13 particles with the inverse-cube repulsion 1/r³ in a periodic 2D cell

13 identical classical particles lie in a periodic cell of area 13, which is a √3 : 2 rectangle. They and their images interact by v(r) = 1/r³. Enclose e₀, the least value of the energy per particle e.

Bounds, including those on the frustration, are rounded outwards (lower ones down, upper ones up). Gaps come from the printed bounds.

The edges are 3.355, 3.874, and the wave exp(2πik·x) with indices (n₁ n₂) has k² = q/45.033, where q = 4n₁² + 3n₂². Take Ewald's split v = s + w with s = ∫ exp(−τr²) τ^(1/2) dτ/Γ(3/2) over τ > π, and let a hat denote the Fourier transform. Then e = b + ½ Σ s(r) + ½ Σ m ŵ(k). The first sum is over a particle's partners and images, averaged over particles, and the second over k ≠ 0, with m = |Σ exp(2πik·x)|²/169. The constant is b = [ŵ(0) − w(0)]/2 = 4.18879. Both sums are nonnegative, so e₀ ≥ 4.188.

A Bravais lattice fits if its reciprocal basis has integer indices with determinant ±13. The best found are:
basis | q | first three r (partners) | ½ Σ s | ½ Σ m ŵ | e, at most
(2 −3) (3 2) | 43, 48 | 0.977 (2), 1.032 (2), 1.324 (2) | 0.2001 | 0.1260 | 4.5149
(3 −1) (1 4) | 39, 52 | 0.931 (2), 1.075 (2), 1.422 (4) | 0.23189 | 0.14174 | 4.5625
(1 3) (4 −1) | 31, 67 | 0.83 (2), 1.22 (2), 1.366 (2) | 0.418 | 0.228 | 4.835
(2 −1) (3 5) | 19, 111 | 0.65 (2), 1.299 (2), 1.57 (2) | 1.644 | 0.690 | 6.53
The best of 304 numerical descents is lower by 0.0095. A particle's nearest partners average 0.31 at 0.94, 0.31 at 0.96, 2.31 at 0.99–1.03, 0.31 at 1.05, 0.31 at 1.09 and 0.77 at 1.11, and its verified energy gives e₀ ≤ 4.5054.

Following Delsarte and Yudin, move a function g(x) = Σ g_k cos(2πk·x)/13 from the first sum to the second. Both stay nonnegative if g lies below s summed over images and g_k ≥ −ŵ(k), and the bound rises by [g₀ − g(0)]/2. Linear programs find g, and Taylor bounds on boxes prove the inequality. Gaps are relative to the 0.317 between b and the upper bound. Unused waves have g_k = 0, so their ½ Σ m ŵ is dropped, which is listed for the best trial on the same scale. The relaxed (dual) optimum can give an unused wave an impossible m ≤ −0.002, and the first with k² < 5.5 is named.
q up to | waves | lower bound | gap | dropped | violated | seconds
12 | 10 | 4.226 | 88% | 39% | m(1 2) = −0.44 | 0.1
28 | 26 | 4.329 | 56% | 37% | m(1 3) = −0.17 | 0.1
48 | 46 | 4.399 | 34% | 3.9% | m(4 0) = −0.32 | 0.3
100 | 88 | 4.4551 | 16% | under 0.1% | m(5 1) = −0.19 | 0.2
151 | 142 | 4.4649 | 13% | under 0.1% | m(6 2) = −0.15 | 0.3
223 | 206 | 4.4651 | 13% | under 0.1% | m(3 8) = −0.074 | 0.3
So 4.4651 ≤ e₀ ≤ 4.5054.

Some waves of the best certificate, with m averaged over those related by symmetry (uncertified; 0 means zero within the solvers' tolerance):
indices | number | q | k | ŵ | ŵ + g_k | m, relaxed | m, trial
(0 1) | 2 | 3 | 0.258 | 4.92 | 5.75 | 0 | 2×10⁻⁶
(1 0) | 2 | 4 | 0.298 | 4.15 | 4.91 | 0 | 5×10⁻⁷
(1 1) | 4 | 7 | 0.394 | 2.68 | 3.23 | 0 | 0.0002
(1 2) | 4 | 16 | 0.596 | 0.936 | 1.09 | 0 | 2×10⁻⁶
(2 1) | 4 | 19 | 0.650 | 0.685 | 0.749 | 0 | 0.0034
(0 3) | 2 | 27 | 0.774 | 0.313 | 0.315 | 0 | 2×10⁻⁵
(2 2) | 4 | 28 | 0.789 | 0.285 | 0.225 | 0 | 0.00068
(1 3) | 4 | 31 | 0.830 | 0.215 | 0.167 | 0 | 0.0033
(3 0) | 2 | 36 | 0.894 | 0.137 | 0.0377 | 0 | 1×10⁻⁵
(3 1) | 4 | 39 | 0.931 | 0.105 | 0.020 | 0 | 9×10⁻⁵
(2 3) | 4 | 43 | 0.977 | 0.0738 | 0 | 0.036 | 0.24
(0 4) | 2 | 48 | 1.032 | 0.0479 | 0 | 0.46 | 0.22
(3 2) | 4 | 48 | 1.032 | 0.0479 | 0 | 0.63 | 0.61
(1 4) | 4 | 52 | 1.075 | 0.0341 | 0 | 0.17 | 0.11
(3 3) | 4 | 63 | 1.183 | 0.0136 | 0 | 0.18 | 0.025
(2 4) | 4 | 64 | 1.192 | 0.0125 | 0 | 0.033 | 0.0024
(4 0) | 2 | 64 | 1.192 | 0.0125 | 0 | 0.17 | 6×10⁻⁵
(4 1) | 4 | 67 | 1.220 | 0.00981 | 0 | 0.035 | 0.010
(0 5) | 2 | 75 | 1.291 | 0.00512 | 0 | 0.22 | 0.047
(4 2) | 4 | 76 | 1.299 | 0.00473 | 0 | 0.067 | 0.14
(5 1) | 4 | 103 | 1.512 | 0.000557 | 0.026 | 0 | 0.20
Over all waves, and from unrounded values, the trial's ½ Σ (ŵ + g_k) m is 69% of the gap, with 25% from (5 1), and its pairs' s − g is the rest.

The infinite triangular crystal has e = 4.44637. This cell provably frustrates it, by between 0.018 and 0.060 per particle.